A ladder of bounds on the lowest ¹A₁, ³B₂ and ¹B₂ levels of Li₂He⁶⁺ (isosceles triangle with apex angle 90°, R = 0.6 bohr)

Two electrons move in the continuum around fixed nuclei: Li(1) and Li(2) are each a distance R from He, at an angle of 90°, where R = 0.6. In atomic units Ĥ = h₁ + h₂ + 1/r₁₂, with h = −∇²/2 − 3/r_Li(1) − 2/r_He − 3/r_Li(2). Energies omit the nuclear repulsion, 2·6/0.6 + 9/0.8485 ≈ 30.607. The point group is C2v, with Li(1) at (0, 0.42, −0.11), He at (0, 0, 0.32) and Li(2) at (0, −0.42, −0.11). In each of the sectors ¹A₁ (totally symmetric), ³B₂ (transforming like y) and ¹B₂, the levels are E₀ ≤ E₁ ≤ …, with each multiplet counted once. Enclose E₀.

Bounds are rounded outwards (lower ones and ρ down, upper ones up). Percentage gaps come from the printed numbers.

The simplest bound unites the centres. With the hydrogen-like g_A = −∇²/2 − 8/r_A, h = (3/8)g_Li(1) + (1/4)g_He + (3/8)g_Li(2), so dropping the repulsion and filling each g's shells gives at least −64 for singlets (1s²) and −40 for triplets (1s 2s). The states of h below −1.66 are counted by the eigenvalues above 1 of its Birman–Schwinger kernel. Expanding that in 1950 Sturmians, with a bound on the rest, shows that eigenvalue number 30 is at most 0.959, so there are only 29: 12×a₁ + 7×b₂ + 7×b₁ + 3×a₂. Gaussian orbitals |i⟩ approximate those, and 5×a₁ + 2×b₂ + a₂ + 2×b₁ more allow for correlation. Bounds on their residuals prove h ≥ Σ eᵢ|i⟩⟨i| − 1.66(1 − P), where P projects on all 39. These are the main ones used below, with their radius about the centre of charge, their mean inverse distance from each kind of centre (which shows where they sit) and their e:

orbital | √⟨r²⟩ | ⟨1/r_Li(1)⟩ | ⟨1/r_He⟩ | e
1a₁ | 0.522 | 2.24 | 2.32 | −12.875
1b₂ | 0.685 | 2.36 | 1.52 | −9.154
2a₁ | 0.807 | 1.43 | 2.04 | −6.902
3a₁ | 1.3 | 0.98 | 1.06 | −4.849
2b₂ | 1.5 | 0.94 | 0.91 | −3.781
3b₂ | 1.6 | 0.88 | 0.77 | −3.576

¹A₁ has 17·18/2 (a₁⊗a₁) + 9·10/2 (b₂⊗b₂) + 9·10/2 (b₁⊗b₁) + 4·5/2 (a₂⊗a₂) = 253 configurations. ³B₂ has 17·9 (a₁⊗b₂) + 9·4 (b₁⊗a₂) = 189 configurations. ¹B₂ has 17·9 (a₁⊗b₂) + 9·4 (b₁⊗a₂) = 189 configurations. Without repulsion a configuration has its bare energy, the sum of its e. A state with an electron outside P is only known to lie above −12.875 − 1.66 = −14.535, a ceiling on every bound from these orbitals. Bazley's projection restores part of the repulsion: by Cauchy–Schwarz, 1/r₁₂ is at least the operator that is (Q r₁₂ Q)⁻¹ on a set Q of configurations and 0 elsewhere, so that replacement lowers every level.

Alone in Q, a configuration is lifted by 1/⟨r₁₂⟩, which is less than its true ⟨1/r₁₂⟩, while the others stay at their bare energies. The lowest few are:

sector | configuration | bare | ⟨r₁₂⟩ | bare + 1/⟨r₁₂⟩ | ⟨1/r₁₂⟩
¹A₁ | (1a₁)² | −12.875 − 12.875 = −25.750 | 0.6743 | −24.27 | 1.93
¹A₁ | 1a₁ 2a₁ | −12.875 − 6.902 = −19.777 | 0.7958 | −18.52 | 1.68
¹A₁ | (1b₂)² | −9.154 − 9.154 = −18.308 | 0.8639 | −17.15 | 1.66
¹A₁ | 1a₁ 3a₁ | −12.875 − 4.849 = −17.724 | 1.301 | −16.96 | 1.06
³B₂ | 1a₁ 1b₂ | −12.875 − 9.154 = −22.029 | 0.9452 | −20.97 | 1.20
³B₂ | 1a₁ 2b₂ | −12.875 − 3.781 = −16.656 | 1.438 | −15.96 | 0.833
³B₂ | 1a₁ 3b₂ | −12.875 − 3.576 = −16.451 | 1.565 | −15.81 | 0.766
³B₂ | 1b₂ 2a₁ | −9.154 − 6.902 = −16.056 | 1.012 | −15.07 | 1.15
¹B₂ | 1a₁ 1b₂ | −12.875 − 9.154 = −22.029 | 0.6292 | −20.44 | 2.13
¹B₂ | 1a₁ 2b₂ | −12.875 − 3.781 = −16.656 | 1.429 | −15.96 | 0.909
¹B₂ | 1a₁ 3b₂ | −12.875 − 3.576 = −16.451 | 1.556 | −15.81 | 0.844
¹B₂ | 1b₂ 2a₁ | −9.154 − 6.902 = −16.056 | 0.9585 | −15.01 | 1.37

With Q made of all configurations of the lowest orbitals (29 s in all), each sector's first two levels are bounded as follows:

orbitals | size of Q in ¹A₁ | E₀ ≥ | E₁ ≥ | size of Q in ³B₂ | E₀ ≥ | E₁ ≥ | size of Q in ¹B₂ | E₀ ≥ | E₁ ≥
1 | 1 | −24.267 | −19.777 | 0 | −22.029 | −16.656 | 0 | −22.029 | −16.656
2 | 2 | −24.212 | −19.777 | 1 | −20.972 | −16.656 | 1 | −20.440 | −16.656
3 | 4 | −24.194 | −18.514 | 2 | −20.970 | −16.656 | 2 | −20.431 | −16.656
4 | 5 | −24.186 | −18.514 | 2 | −20.970 | −16.656 | 2 | −20.431 | −16.656
6 | 12 | −24.146 | −18.503 | 4 | −20.940 | −16.656 | 4 | −20.407 | −16.656
9 | 18 | −24.139 | −18.491 | 13 | −20.927 | −15.963 | 13 | −20.356 | −15.945
13 | 34 | −24.132 | −18.445 | 21 | −20.927 | −15.962 | 21 | −20.355 | −15.945
29 | 140 | −24.116 | −18.424 | 105 | −20.916 | −15.939 | 105 | −20.332 | −15.920
34 | 187 | −24.058 | −18.392 | 144 | −20.890 | −15.923 | 144 | −20.281 | −15.903
39 | 253 | −24.005 | −18.307 | 189 | −20.862 | −15.901 | 189 | −20.168 | −15.872

For a normalized ψ of K symmetrized correlated Gaussians, λ = ⟨Ĥ⟩ is an upper bound and r = (Ĥ − λ)ψ is the residual. If λ < ρ ≤ E₁, then (Ĥ − E₀)(Ĥ − ρ) ≥ 0, which gives Temple's E₀ ≥ λ − ‖r‖²/(ρ − λ). Even with half its kinetic energy, h is certified to stay above −17.3. So with T the electrons' kinetic energy and any s > 0, Ĥ + c ≥ (T + s)/2 for c = 34.6 + s/2. Dividing the product by Ĥ + c discounts the residual's short wavelengths, and gives the weighted bound E₀ ≥ λ − μ(ρ + c)/(ρ − λ) for a certified μ ≥ 2⟨r|(T + s)⁻¹|r⟩. Both norms are rounded up far enough to cover the rounding of λ.

¹A₁ has ρ = −18.307, s = 5 and c = 37.1:

K | λ | ‖r‖² | μ | Temple's bound | weighted bound | seconds
4 | −23.776 | 33.7 | 0.250 | −29.94 | −24.636 | 0.2
8 | −23.857 | 20.2 | 0.0928 | −27.50 | −24.172 | 0.5
16 | −23.8915 | 12.5 | 0.0187 | −26.13 | −23.9545 | 1.2
32 | −23.89765 | 6.42 | 0.00296 | −25.05 | −23.90761 | 2.7
64 | −23.89863 | 2.11 | 0.000375 | −24.276 | −23.89990 | 6.0
128 | −23.898751 | 0.829 | 3.43×10⁻⁵ | −24.048 | −23.898867 | 18
256 | −23.8987610 | 0.457 | 4.47×10⁻⁶ | −23.9805 | −23.8987761 | 70

In the last row ρ − λ = 5.5917610, so the weighted bound subtracts 4.47×10⁻⁶·18.793/5.5917610 ≤ 0.0000151.

³B₂ has ρ = −15.901, s = 10 and c = 39.6:

K | λ | ‖r‖² | μ | Temple's bound | weighted bound | seconds
4 | −20.707 | 38.7 | 0.221 | −28.76 | −21.797 | 0.2
8 | −20.789 | 24.8 | 0.0743 | −25.87 | −21.150 | 0.4
16 | −20.8208 | 12.7 | 0.0157 | −23.41 | −20.8965 | 0.9
32 | −20.8268 | 6.34 | 0.00243 | −22.12 | −20.8385 | 2.2
64 | −20.82778 | 2.42 | 0.000250 | −21.319 | −20.82899 | 5.9
128 | −20.827870 | 1.07 | 2.57×10⁻⁵ | −21.046 | −20.827994 | 20
256 | −20.8278788 | 0.442 | 4.40×10⁻⁶ | −20.9176 | −20.8279000 | 68

In the last row ρ − λ = 4.9268788, so the weighted bound subtracts 4.40×10⁻⁶·23.699/4.9268788 ≤ 0.0000212.

¹B₂ has ρ = −15.872, s = 10 and c = 39.6:

K | λ | ‖r‖² | μ | Temple's bound | weighted bound | seconds
4 | −19.861 | 37.1 | 0.257 | −29.17 | −21.390 | 0.2
8 | −19.956 | 25.1 | 0.103 | −26.11 | −20.555 | 0.4
16 | −19.996 | 14.7 | 0.0250 | −23.57 | −20.140 | 0.9
32 | −20.0059 | 5.64 | 0.00396 | −21.38 | −20.0287 | 2.0
64 | −20.00737 | 2.99 | 0.000475 | −20.731 | −20.01010 | 5.4
128 | −20.007535 | 1.34 | 5.40×10⁻⁵ | −20.332 | −20.007845 | 17
256 | −20.0075524 | 0.477 | 6.70×10⁻⁶ | −20.123 | −20.0075909 | 66

In the last row ρ − λ = 4.1355524, so the weighted bound subtracts 6.70×10⁻⁶·23.728/4.1355524 ≤ 0.0000385.

Here are the lower bounds together. In brackets is each one's gap to the best upper bound, relative to the ionization energy (the ion's ground energy, from a separate trial function, less this level's upper bound: −12.866 + 23.898 = 11.032 for ¹A₁, −12.866 + 20.827 = 7.961 for ³B₂, −12.866 + 20.007 = 7.141 for ¹B₂).

method | ¹A₁ | ³B₂ | ¹B₂
united centres | −64 (363%) | −40 (241%) | −64 (616%)
bare | −25.750 (17%) | −22.029 (15%) | −22.029 (28%)
Bazley, one configuration | −24.267 (3.3%) | −20.972 (1.8%) | −20.440 (6.1%)
Bazley, 39 orbitals | −24.005 (0.96%) | −20.862 (0.43%) | −20.168 (2.2%)
Temple | −23.9805 (0.74%) | −20.9176 (1.1%) | −20.123 (1.6%)
weighted | −23.8987761 (0.00014%) | −20.8279000 (0.00027%) | −20.0075909 (0.00054%)
E₀ ∈ | [−23.8987761, −23.8987610] | [−20.8279000, −20.8278788] | [−20.0075909, −20.0075524]

³B₂ − ¹A₁ is in [3.0708610, 3.0708973], and the first row whose bound on ³B₂ proves that order is "bare". ¹B₂ − ¹A₁ is in [3.8911701, 3.8912237], and the first row whose bound on ¹B₂ proves that order is "bare". Adding at least 30.606 for the centres puts ¹A₁ above 6.707, at least 15.707 above separated ground-state Li²⁺ + Li²⁺ + He²⁺ (−9/2 − 9/2 = −9). Adding at least 30.606 for the centres puts ³B₂ above 9.778, at least 18.778 above separated ground-state Li²⁺ + Li²⁺ + He²⁺. The lowest triplet is ³B₂, as the same methods give ³A₁ ≥ −18.631, ³B₁ ≥ −17.783 and ³A₂ ≥ −15.657. The last trial functions have these means, which are not bounds (Σ runs over the electrons, and equivalent centres are averaged):

state | kinetic energy | r₁₂ | 1/r₁₂ | Σ1/r_Li(1) | Σ1/r_He
¹A₁ | 9.847 | 0.730 | 1.745 | 4.414 | 4.503
³B₂ | 12.772 | 0.976 | 1.164 | 4.541 | 3.758
¹B₂ | 11.887 | 0.703 | 1.883 | 4.354 | 3.826